The second ⁴S level of Ar¹⁵⁺, by projecting the repulsion

Ar¹⁵⁺ has three electrons around a clamped point nucleus of charge Z = 18. In the continuum, H = Σᵢ(pᵢ²/2 − 18/rᵢ) + Σᵢ<ⱼ 1/rᵢⱼ hartree. The sector ⁴S has spin 3/2, L = 0 and even parity, with multiplets at E₁ ≤ E₂ ≤ …. Enclose E₂.

Bounds and ranges are rounded outwards (lower ends down, upper ends up), with the blocks' levels rounded down. The shares kept and each step's gap come from the printed numbers.

Without repulsion the orbitals lie at −162/n², and ⁴S begins with 1s2s3s and 1s2p3p at −220.5; 1s2s4s and 1s2p4p at −212.625. So E₂ ≥ −220.5. As Z → ∞ the second level becomes 93.8% 1s2p3p and 6.2% 1s2s3s. The hydrogenic Slater integrals of 1s2p3p, in units of Z, are F⁰ = 59/243, G¹ = 112/2187 for 1s2p; F⁰ = 1783/16384, G¹ = 891/65536 for 1s3p; F⁰ = 36697/390625, F² = 2022/78125, G⁰ = 96768/9765625, G² = 110592/9765625 for 2p3p.

For a projector P on pair functions, Cauchy–Schwarz gives 1/r₁₂ ≥ P(P r₁₂ P)⁻¹P (Bazley). With a single function this replaces ⟨1/r₁₂⟩ by 1/⟨r₁₂⟩. At Z = 18 the three pairs of 1s2p3p ⁴S are:
pair | number | ⟨1/r₁₂⟩ | ⟨r₁₂⟩ | share kept
1s2p ³P° | 1 | F⁰ − G¹/3 = 4.063 | 0.2990 | 82%
1s3p ³P° | 1 | F⁰ − G¹/3 = 1.877 | 0.7020 | 76%
2p3p ³S | 1 | F⁰ + 2F²/5 − G⁰ − 2G²/5 = 1.617 | 0.7482 | 83%
Summed over pairs, that keeps 6.11 of a repulsion of 7.56. With 1s2s3s mixed in, the first-order repulsion is 0.42424Z = 7.64.

Let P cover all pairs from 1s–3s, 2p–3p, so that an electron outside this set feels no repulsion. Lower all omitted orbitals of each l to the first of them, written for instance ≥4s (Fox). This comparison Hamiltonian splits into blocks. The inner block, with all three in the set, has four states, starting at −214.956 and −214.051. The others have infinitely degenerate levels. Here are the lowest few, one for each symmetry of the core, which is named by its largest component:
1s2s ³S + ≥4s: −199.519 − 162/16 ≥ −209.644
1s2p ³P° + ≥4p: −198.995 − 162/16 ≥ −209.120
1s + ≥3d, ≥3d: −162.000 − 162/9 − 162/9 ≥ −198.000
No such block undercuts −214.051, so E₂ ≥ −214.051.

Next we add hydrogenic shells or compact orbitals r^(l+j) exp(−14.4r), j = 0, 1, …, whose one-electron levels are also replaced by lower bounds. Compact (1,1) means one s and one p in all. At each step E₂ lies above the lesser of the two block columns, and below full CI in the same orbitals, all verified in interval arithmetic. Gaps are relative to 7.403, the best CI energy's rise above −220.5, and times leave out the integrals and the other moves.
step | added | states | inner block's second level | lowest other block | CI | gap | seconds | other moves tried, and their gaps
1 | 1s–3s, 2p–3p | 4 | −214.051 | ³S + ≥4s at −209.644 | −212.865 | 16% | 0.04 | –
2 | compact (1,1) | 16 | −213.515 | ³S + ≥4s at −209.365 | −212.923 | 8.0% | 0.01 | 4s, 4p: 12%
3 | compact (2,2,1) | 46 | −213.315 | ³S + ≥4s at −209.315 | −212.995 | 4.3% | 0.02 | 4s, 4p: 5.2%
4 | compact (3,3,2,1) | 116 | −213.216 | ³S + ≥4s at −209.303 | −213.043 | 2.3% | 0.03 | 4s, 4p: 2.7%; 3d: 3.5%
5 | compact (5,4,3,2) | 293 | −213.153 | ³S + ≥4s at −209.298 | −213.073 | 1.1% | 0.1 | 4s, 4p: 1.5%; 3d: 1.8%
6 | compact (7,6,5,4,3) | 1090 | −213.113 | ³S + ≥4s at −209.294 | −213.093 | 0.27% | 0.2 | 4s, 4p: 0.72%; 3d: 0.84%
7 | 4s, 4p | 1342 | −213.112 | ³S + ≥5s at −205.649 | −213.096 | 0.22% | 0.2 | 3d: 0.24%
8 | 3d | 1503 | −213.110 | ³S + ≥5s at −205.649 | −213.097 | 0.18% | 0.2 | 5s, 5p: 0.20%
9 | 5s, 5p | 1816 | −213.110 | ³S + ≥6s at −203.669 | −213.097 | 0.18% | 0.3 | 4d: 0.18%
Thus −213.110 ≤ E₂ ≤ −213.097, from step 9.

These diagnostics are uncertified, and use unrounded values. The last CI state's repulsion of 7.17 comes mainly from the pair symmetries below. The fourth column is the share that the projection misses in each step's own CI state. The last is how far the second inner level, whichever state that then is, falls if this symmetry's repulsion is dropped.
symmetry | pairs | repulsion | missed at steps 1–9 | fall
³P° | 1.88 | 5.28 | 16%, 3.4%, 1.3%, 0.65%, 0.38%, 0.17%, 0.17%, 0.16%, 0.16% | 1.08
³S | 1.12 | 1.88 | 15%, 8.5%, 5.8%, 3.6%, 1.5%, 0.26%, 0.26%, 0.18%, 0.18% | 1.58
In all 0.012 is missed, 72% of it in ³P° pairs, against a last gap of 0.013. Traces aside, the CI state (in brackets, the inner block's) has 1.123 (1.123) s and 1.877 (1.877) p electrons, and in unscreened orbitals it includes 91.9% (91.9%) 1s2p3p, 5.9% (5.9%) 1s2s3s and 1.5% (1.5%) 1s2p4p.

The ⁴S continuum starts at the lowest ³S level of Ar¹⁶⁺, which a separate calculation puts in [−199.166, −199.164]. So E₂ is bound by 13.931 to 13.946 hartree (379.08 to 379.50 eV). Step 9's other eigenvalues put E₁ in [−214.277, −214.271]. With the inner block's next level in place of its second, the lower bound on E₃ first clears −213.097 at step 1, with −209.644, and reaches −207.512 at step 9, which proves E₃ − E₂ ≥ 5.585.

Beyond first order, Δ = E₂ + (49/72)Z² − 0.42424Z lies in [−0.247, −0.233]. Projection and CI at other charges give:
Si¹¹⁺, Z = 14 (1s–5s, 2p–5p, 3d + 25 compact): E₂ in [−127.6931, −127.6840], Δ in [−0.2436, −0.2344]
Fe²³⁺, Z = 26 (1s–5s, 2p–5p, 3d + 25 compact): E₂ in [−449.278, −449.258], Δ in [−0.253, −0.232]